Ground state of 30 particles with the inverse-cube repulsion 1/r³ in a 3D quartic trap

30 identical classical particles move in 3 dimensions, each with the energy U = ρ⁴/4 at distance ρ from the centre. Each of the 435 pairs adds v = 1/r³, with r the straight-line distance. Enclose the lowest energy E₀ over all configurations.

Bounds are rounded outwards (lower ones down, upper ones up). Gaps come from the printed bounds.

The tangent in r² at r = 2.11 gives v ≥ 0.26612 − 0.035866r² (rounded outwards). As Σ_pairs r² ≤ 30 Σρ², each particle is left with U − 1.07598ρ² ≥ −1.1578, and E₀ ≥ 81.0.

The best of 600 numerical descents (point group Cs), with its particles grouped by ρ, and with distances and energies from the unrounded positions:
particles | ρ | nearest r | ΣU | Σv within
3 | 0.66 to 0.67 | 1.154 | 0.149 | 1.944
27 | 1.67 to 1.76 | 1.14 to 1.2 | 58.573 | 57.893
Pairs between rows add 18.459. The total, verified and rounded up, gives E₀ ≤ 137.02.

Let K(x, x′) = Σ_m K_m(ρ, ρ′) P_m(cos γ), with Legendre polynomials of the angle γ at the centre. If each K_m is a positive semidefinite form in a few functions of ρ, then Σ_ij K, with i = j included, is a sum of squares. Subtracting it and sharing the one-body terms among the pairs gives E₀ ≥ 435 min [v − 2K(x, x′) + W(x) + W(x′)] with W = [U − K(x, x)]/29. With functions adapted to the trial configuration above, a semidefinite program picks K at sampled positions, and the minimum is then bounded rigorously on small cells, and far out by the growth of U. Its dual, the relaxed optimum, is a pair distribution that no configuration need have. The table gives its (uncertified) particle count and mean ρ in zones cut midway between the rows above. Gaps are relative to 30a|v′(a)| = 56.2, with a = 1.17 the median nearest distance.
functions for m = 0, 1, … | relaxed optimum | lower bound | gap | seconds
3 1 1 1 | 1.32 at 0.66, 28.68 at 1.49 | 106.6 | 54% | 4.6
4 3 2 1 1 1 | 0.89 at 0.81, 29.11 at 1.57 | 125.6 | 20% | 6.9
5 3 3 2 2 1 1 1 | 2.25 at 0.62, 27.75 at 1.67 | 134.08 | 5.2% | 7.0
6 4 4 3 3 2 2 2 1 1 | 3.08 at 0.68, 26.92 at 1.71 | 136.35 | 1.2% | 7.7
7 5 5 4 4 3 3 2 2 2 2 1 1 | 3.13 at 0.69, 26.87 at 1.72 | 136.45 | 1.0% | 7.6

A harmonic costs nothing on a thin shell where its own sum vanishes. On the trial's largest row, the unrounded angles give Σ_ij P_m(cos γ) = 0.0001, 0.02, 0.03, 0.04, 0.47, 0.09, 0.65, 5.86, 132.57, 67.99, 3.83, 10.93 for m = 1 to 12. Of the best kernel's gap of 0.57 (with shares from unrounded values), 20% is the trial's Σ_ij K, led by m = 5 (7%) and m = 8 (6%). Passing from sampled positions to whole cells loses 15%, and the rest is pairs above the minimum.

The number n of particles with ρ < 1.1875 is 3 in the trial and 3.13 in the best kernel's relaxed optimum. Once n is fixed, pairs with two, one or no particles there can have separate minima. For n = 3 a new kernel gives 3 × 0.30953 + 81 × 0.3125 + 351 × 0.31409 ≥ 136.48. One more kernel is made for n = 0 to 2 together and one for n = 4 to 30 together (37 s in all), and each n takes the best bound from any kernel, the earlier ones included:
n | E, at least
0 | 137.31
1 | 137.09
2 | 136.72
3 | 136.48
4 | 136.58
5 | 136.83
6 to 30 | 137.10
Bounds above 137.02 rule out all but n = 2 to 5 for a ground state. In all, 136.48 ≤ E₀ ≤ 137.02, a gap of 0.96% against the tangent's 100%.